Certified correlations of the spin-½ Heisenberg comb with a Dzyaloshinskii–Moriya term and off-diagonal exchange

Each cell n ∈ ℤ has spins aₙ and bₙ of length ½ (ħ = 1), and

H = Σₙ [aₙ·aₙ₊₁ − aₙ·bₙ + 0.25 (aᶻₙaˣₙ₊₁ − aˣₙaᶻₙ₊₁ + aᶻₙaˣₙ₊₁ + aˣₙaᶻₙ₊₁)].

Bound the mean of O = aₙ·aₙ₊₁, averaged over n, in every ground state, and then other correlations.

Bounds, including those on probabilities, are rounded outwards (lower ones down, upper ones up). Widths and probabilities come from the printed bounds.

The spectrum of O runs from −0.75 to 0.25. A matrix-product state of bond dimension χ = 48 has energy at most U = −0.6535 per cell. A ground state of H is a trial state for H + tΣₙO, so if that operator's energy is at least L(t), then t⟨O⟩ ≥ L(t) − U.

For t = 2, that operator is the sum of the translates of

K = 1.6 a₁·a₂ + 1.4 a₂·a₃ − 0.9 a₁·b₁ − 0.1 a₂·b₂ + 0.15 (aᶻ₁aˣ₂ − aˣ₁aᶻ₂) + 0.1 (aᶻ₂aˣ₃ − aˣ₂aᶻ₃) + 0.15 (aᶻ₁aˣ₂ + aˣ₁aᶻ₂) + 0.1 (aᶻ₂aˣ₃ + aˣ₂aᶻ₃).

The lowest of the 32 levels of K is −1.6922. So ⟨O⟩ ≥ (−1.693 + 0.6535)/2 ≥ −0.520.

For t = −1, take

K = −a₁·b₁ + 0.25 (aᶻ₁aˣ₂ − aˣ₁aᶻ₂) + 0.25 (aᶻ₁aˣ₂ + aˣ₁aᶻ₂).

The lowest of the 8 levels of K is −0.375. So ⟨O⟩ ≤ (−0.375 + 0.6535)/(−1) ≤ −0.278.

Averaged over translations, any state's density matrix on the consecutive sites a₁, b₁, a₂, b₂, a₃, b₃, a₄ (written a₁…a₄) has equal marginals on its first and last five spins. Minimizing the energy over all such matrices, at round values of t picked with hindsight from the optimization below, gives:

t | L(t) | ⟨O⟩
−1 | −0.328 | ≤ −0.325
−0.5 | −0.468 | ≤ −0.371
−0.2 | −0.5879 | ≤ −0.328
0.5 | −0.893 | ≥ −0.479
1 | −1.122 | ≥ −0.469
2 | −1.593 | ≥ −0.470

With t optimized for each side, and shown rounded, the interval closes as follows. Each row rests on separate certificates, which are not printed. At infinite t, H drops out, which leaves a bound on O alone, such as an end of its spectrum. Widths are fractions of the operator's spectral range.

best cluster tried of each length, by L(0) | L(0) | best t (lower, upper) | ⟨O⟩ | width | time
a₁b₁a₂ | −0.881 | ∞, −0.847 | −0.75 to −0.301 | 45% | 0.02 s
a₁…b₂ | −0.881 | ∞, −0.897 | −0.75 to −0.319 | 43% | 0.03 s
a₁…a₃ | −0.707 | 3.4, −0.75 | −0.484 to −0.350 | 13% | 0.05 s
a₁…b₃ | −0.676 | 1.4, −0.589 | −0.472 to −0.368 | 10% | 0.1 s
a₁…a₄ | −0.673 | 1.2, −0.54 | −0.468 to −0.371 | 9.7% | 0.7 s

Without any U, a₁…a₄ allows −0.501 to 0.25; with U = −0.562 (χ = 1), −0.497 to −0.247; with U = −0.6443 (χ = 2), −0.474 to −0.355.

The same method bounds other means. The last two columns, from the density matrix that gives L(0) and from the trial state, are uncertified.

operator | spectral range | proved on a₁…a₄ | width | at L(0) | trial state
aₙ·aₙ₊₁ | 1 | −0.468 to −0.371 | 9.7% | −0.429 | −0.395
aₙ·bₙ | 1 | 0.171 to 0.249 | 7.8% | 0.224 | 0.231
aᶻₙaˣₙ₊₁ − aˣₙaᶻₙ₊₁ | 1 | −0.167 to 0.037 | 20% | −0.061 | −0.007
aᶻₙaˣₙ₊₁ + aˣₙaᶻₙ₊₁ | 1 | −0.152 to 0.038 | 19% | −0.019 | −0.104
aˣₙbˣₙ | 0.5 | −0.019 to 0.178 | 39% | 0.079 | 0.100
aᶻₙbᶻₙ | 0.5 | −0.019 to 0.178 | 39% | 0.078 | 0.100
aʸₙbʸₙ | 0.5 | −0.033 to 0.173 | 41% | 0.067 | 0.031
bˣₙaˣₙ₊₁ | 0.5 | −0.185 to −0.013 | 34% | −0.095 | −0.112
bᶻₙaᶻₙ₊₁ | 0.5 | −0.185 to −0.013 | 34% | −0.097 | −0.113

These averages over n have consequences. The spins aₙ and aₙ₊₁ are entangled for at least some n, as −0.371 < −0.25, the limit for separable states, and form a singlet with mean probability 62.1 to 71.8%. The signs of ⟨aᶻₙaˣₙ₊₁ − aˣₙaᶻₙ₊₁⟩, ⟨aᶻₙaˣₙ₊₁ + aˣₙaᶻₙ₊₁⟩, ⟨aˣₙbˣₙ⟩, ⟨aᶻₙbᶻₙ⟩ and ⟨aʸₙbʸₙ⟩ stay open.